CH₃ torsion in N-fluoromethylamine: the A–E splitting

The CH₃ group of N-fluoromethylamine (SMILES CNF) turns about its C–N bond. In cm⁻¹, on 2π-periodic functions,

H = −6.44 d²/dφ² + V, V = 1362(1 − cos 3φ)/2 − 14(1 − cos 6φ)/2.

V was fitted to MP2/def2-TZVPP energies along a relaxed scan, and F = 6.44 comes from the reduced moment of inertia; the rounded numbers define H.

H mixes the waves exp(imφ) only within a class of m modulo 3. Let E_A and E_E be the lowest levels for m ≡ 0 and m ≡ 1, and bound δ = E_E − E_A. All claims are about this model, not about experiment.

Bounds, including derived ones, are rounded outwards (lower ones down, upper ones up). Widths, ratios and the difference of two Ritz values come from the printed numbers.

With c = cos 3φ, V = 667 − 681c + 14c² ≥ 0. The positive function exp(bc) has local energy Hψ/ψ = V + 57.96(bc − b²(1 − c²)). At b = 2.25 that is 373.5775 − 550.59c + 307.4225c², least at c = 0.895, so by Barta's inequality both levels are at least 127.05.

In plane waves the diagonal is 6.44m² + 674, and m is coupled to m ± 3 by −340.5 and to m ± 6 by 3.5. For E_E keep the 5 waves m = −5, −2, 1, 4, 7, whose diagonal entries are 835, 699.76, 680.44, 777.04, 989.56. The lowest eigenvector of this block is about (0.273, 0.557, 0.631, 0.433, 0.173), and gives E_E ≤ 149.2.

Since V ≥ 0 and E_E ≤ 149.2, on the omitted waves H − E_E is at least the diagonal matrix 6.44m² − 149.2, which is 262.96 at m = −8, 494.8 at m = 10, 630.04 at m = −11 and 939.16 at m = 13, and larger beyond. Eliminating them (a Schur complement) therefore takes at most Σₘ H_am H_mb/(6.44m² − 149.2) from the block, as a matrix in a and b. The corners lose 340.5²/262.96 + 3.5²/630.04 = 440.92 at m = −5 and 340.5²/494.8 + 3.5²/939.16 = 234.33 at m = 7; the off-diagonal entries beside them lose −4.53 and −2.41, and the diagonal loses 0.0466 at m = −2 and 0.0248 at m = 4. With 69.9 subtracted from its diagonal, the lowered block has the positive pivots 324.2, 281.6, 207.5, 162.1, 3.5. So E_E ≥ 69.9.

Keeping more waves of least |m| in each class gives (fewer than 3 do not bound δ, and are left out):

waves | E_A | E_E | δ | width/final δ | time
3 | [−11426, 223] | ≤ 227.3 | no bound | – | 5 ms
5 | [103.6, 146.9] | [69.9, 149.2] | [−77, 46] | 1.1×10⁷ | 20 ms
7 | [133.3, 135.4] | [132.5, 135.8] | [−2.9, 2.5] | 460000 | 30 ms
9 | [134.255, 134.319] | [134.23, 134.35] | [−0.09, 0.10] | 16000 | 50 ms
11 | [134.2763, 134.2776] | [134.2759, 134.2785] | [−0.0017, 0.0022] | 330 | 80 ms
13 | [134.276664, 134.276677] | [134.276672, 134.276703] | [−0.5×10⁻⁵, 3.9×10⁻⁵] | 3.8 | 100 ms
15 | [134.276666889, 134.276666965] | [134.27667855, 134.27667879] | [1.158×10⁻⁵, 1.191×10⁻⁵] | 0.028 | 100 ms
17 | [134.27666690134, 134.27666690163] | [134.27667859677, 134.27667859775] | [1.16951×10⁻⁵, 1.16965×10⁻⁵] | 0.00012 | 200 ms
19 | [134.27666690137, 134.27666690138] | [134.27667859690, 134.27667859691] | [1.169552×10⁻⁵, 1.169554×10⁻⁵] | 1.7×10⁻⁶ | 200 ms

With 3 waves the omitted floor, 161 at |m| = 5, is not above the rounded upper bound 227.3, so E_E has no Schur bound. Barta's bound misses E_A by 7.2, or 620000 times δ, and the Schur bound overtakes it with 7 waves. The two levels' brackets separate with 15 waves. The difference of two Ritz values is no bound: with 13 waves it is 2.6×10⁻⁵. For N-fluoromethylamine the splitting is 350.62 to 350.63 kHz, 1.82×10⁻⁶ of the free rotor's value 6.44 cm⁻¹.

Changing one thing at a time:

change | waves | E_A | δ | lower end/1.169552×10⁻⁵
CD₃ (F = 3.8) | 23 | [103.74, 103.75] | [3.096×10⁻⁸, 3.097×10⁻⁸] | 0.00265
CT₃ (F = 2.9) | 25 | [90.852, 90.853] | [7.725×10⁻¹⁰, 7.727×10⁻¹⁰] | 6.61×10⁻⁵
cos 6φ term dropped | 19 | [136.75, 136.76] | [1.07086×10⁻⁵, 1.07087×10⁻⁵] | 0.916
coefficient 1362 lowered to 1200 | 17 | [125.51, 125.52] | [3.494×10⁻⁵, 3.495×10⁻⁵] | 2.99
coefficient 1362 raised to 1600 | 19 | [146.23, 146.24] | [2.595×10⁻⁶, 2.596×10⁻⁶] | 0.222

Without the term in cos 6φ H is Mathieu's operator with q = 1362/57.96 ≈ 23.4990. The deep-well formula 347.76·√(2/π)·q^(3/4)·exp(−4√q) gives 1.123×10⁻⁵, which is 1.05 times the certified 1.07086×10⁻⁵.

Gaps and ratios use the printed bounds unless stated. Intermediate decimals and uncertified values are each rounded from full precision. The final splitting is the row with 19 waves.